Lowest energy at 2 flux quanta per cell in a rectangular lattice with plane group pg

A spinless charge in the infinite plane has H = (−i∇ − A)² + V, with

V = 0.4 C₁ − 0.4 C₂ − 0.3 C₃
C₁ = cos x
C₂ = sin x sin y
C₃ = cos x sin 2y

The coordinates are the phases bᵢ·r of the cell's reciprocal basis, so ∇² = ∂x² + 0.75∂y², with energies in units of ħ²b₁²/2m. Reciprocal vectors G = (h, j) have integer entries, and |G|² = h² + 0.75j². Lengths are in units of 1/b₁. The field B = curl A is uniform, and B times the cell's area is 2π × 2. Bound the bottom E₀ of the spectrum.

Bounds are rounded outwards (lower ones down, upper ones up) unless marked ≈, and the factors exp(−X/2) and √(1 − exp(−X)) below are rounded up. Percentages come from the printed numbers.

The cell's area is 4π²/√0.75, so B ≈ 0.2756644, and without V the Landau levels are (2n + 1)B. Term by term V ≥ −(0.4×1 + 0.4×1 + 0.3×1) = −1.1, and subdividing the cell proves V ≥ v = −0.76. Hence E₀ ≥ B + v ≥ −0.485. By the diamagnetic inequality, E₀ is also at least its value with no field, which plane waves put above −0.102. To mix the two, let K = (−i∇ − A)² ≥ B and write H = 0.5K + (0.5K + V). The bracket is at least the bottom of −0.5∇² + V, which plane waves put above −0.179. So E₀ ≥ 0.5B − 0.179 ≥ −0.042, better than either.

Let P project on the lowest Landau level. It turns a wave exp(iG·r) into exp(−X/2) times a unitary, with X = |G|²/2B. These are the waves of V and V²:

wave | G² | sum of coefficients' sizes ≤ | X | exp(−X/2) ≤
C₁ | 1 | 1 | 1.814 | 0.404
C₂ | 1.75 | 1 | 3.17 | 0.205
C₃ | 4 | 1 | 7.26 | 0.027
C₄ = cos 2y | 3 | 1 | 5.44 | 0.066
C₅ = sin 2y | 3 | 1 | 5.44 | 0.066
C₆ = cos 2x | 4 | 1 | 7.26 | 0.027
C₇ = sin 2x sin y | 4.75 | 1 | 8.62 | 0.014
C₈ = sin 2x cos y | 4.75 | 1 | 8.62 | 0.014
C₉ = cos 2x cos 2y | 7 | 1 | 12.7 | 0.002
C₁₀ = cos 2x sin 2y | 7 | 1 | 12.7 | 0.002
C₁₁ = sin 2x cos 3y | 10.75 | 1 | 19.5 | 0.001
C₁₂ = cos 4y | 12 | 1 | 21.8 | 0.001
C₁₃ = cos 2x cos 4y | 16 | 1 | 29.0 | 0.001

So ‖PVP‖ ≤ 0.4×0.404 + 0.4×0.205 + 0.3×0.027 = 0.2517. Each wave leaks out of the level with amplitude √(1 − exp(−X)), so the squared coupling to higher levels is at most (0.4×0.915 + 0.4×0.979 + 0.3×1)² ≤ 1.119. It's also at most ‖PV²P‖, and
V² = 0.1425 − 0.04 C₄ − 0.12 C₅ + 0.0625 C₆ − 0.16 C₇ + 0.06 C₈ + 0.04 C₉ − 0.12 C₁₀ − 0.06 C₁₁ − 0.0225 C₁₂ − 0.0225 C₁₃
makes that at most 0.1425 + 0.04×0.066 + 0.12×0.066 + 0.0625×0.027 + 0.16×0.014 + 0.06×0.014 + 0.04×0.002 + 0.12×0.002 + 0.06×0.001 + 0.0225×0.001 + 0.0225×0.001 ≤ 0.159. The two blocks of H are at least B − 0.2517 ≥ 0.0239 and 3B + v ≥ 0.0669. The 2×2 matrix with that diagonal and squared coupling 0.159 gives E₀ ≥ −0.354, which is no improvement. From above, the level's Gaussian state damps each wave by exp(−X). Centred at (1, 2/3)π, where C₁ ≈ −1.00, C₂ ≈ 0 and C₃ ≈ 0.87, it gives E₀ ≤ 0.211.

The unitaries for (1, 0) and (0, 1) commute up to exp(±2πi × 1/2), so they reduce to 2×2 clock and shift matrices, times phases exp(iθ₁) and exp(iθ₂). Now let P keep N levels. At each θ, Ritz's method gives an upper bound. Any E < (2N + 1)B + v is a lower one if no eigenvalue falls below it on subtracting [PV²P − (PVP)²]/[(2N + 1)B + v − E] (Schur). The best state's energy is stationary in θ, so a grid of half-spacing δ misses it by at most ½Σ|V(G)|(|h| + |j|)²δ² ≈ 2.35δ², an allowance that the lower bounds include.

N | (2N + 1)B + v | E₀ ≥ | E₀ ≤ | width/(B − E₀) | allowance for θ | time
1 | 0.07 | −0.268 | 0.093 | 153% | 0.0020 | 0.9 s
2 | 0.62 | −0.071 | 0.089 | 68% | 0.0020 | 0.6 s
4 | 1.72 | 0.022 | 0.061 | 17% | 0.00022 | 1.2 s
8 | 3.93 | 0.0389 | 0.0412 | 0.97% | 2.5×10⁻⁵ | 2.0 s
32 | 17.16 | 0.039705 | 0.039731 | 0.011% | 2.5×10⁻⁵ | 9.2 s

So 0.039705 ≤ E₀ ≤ 0.039731, and the lattice lowers the energy by between 0.235933 and 0.235960. The lowest level's upper bound alone finds 77% of the proved 0.235933. At other fields:

flux quanta | B | E₀ | B − E₀
0 | 0 | [−0.102, −0.101] | [0.101, 0.102]
1 | 0.1378 | [−0.037, −0.028] | [0.165, 0.175]
2 | 0.2756644 | [0.039705, 0.039731] | [0.235933, 0.235960]
4 | 0.5513 | [0.237, 0.238] | [0.313, 0.315]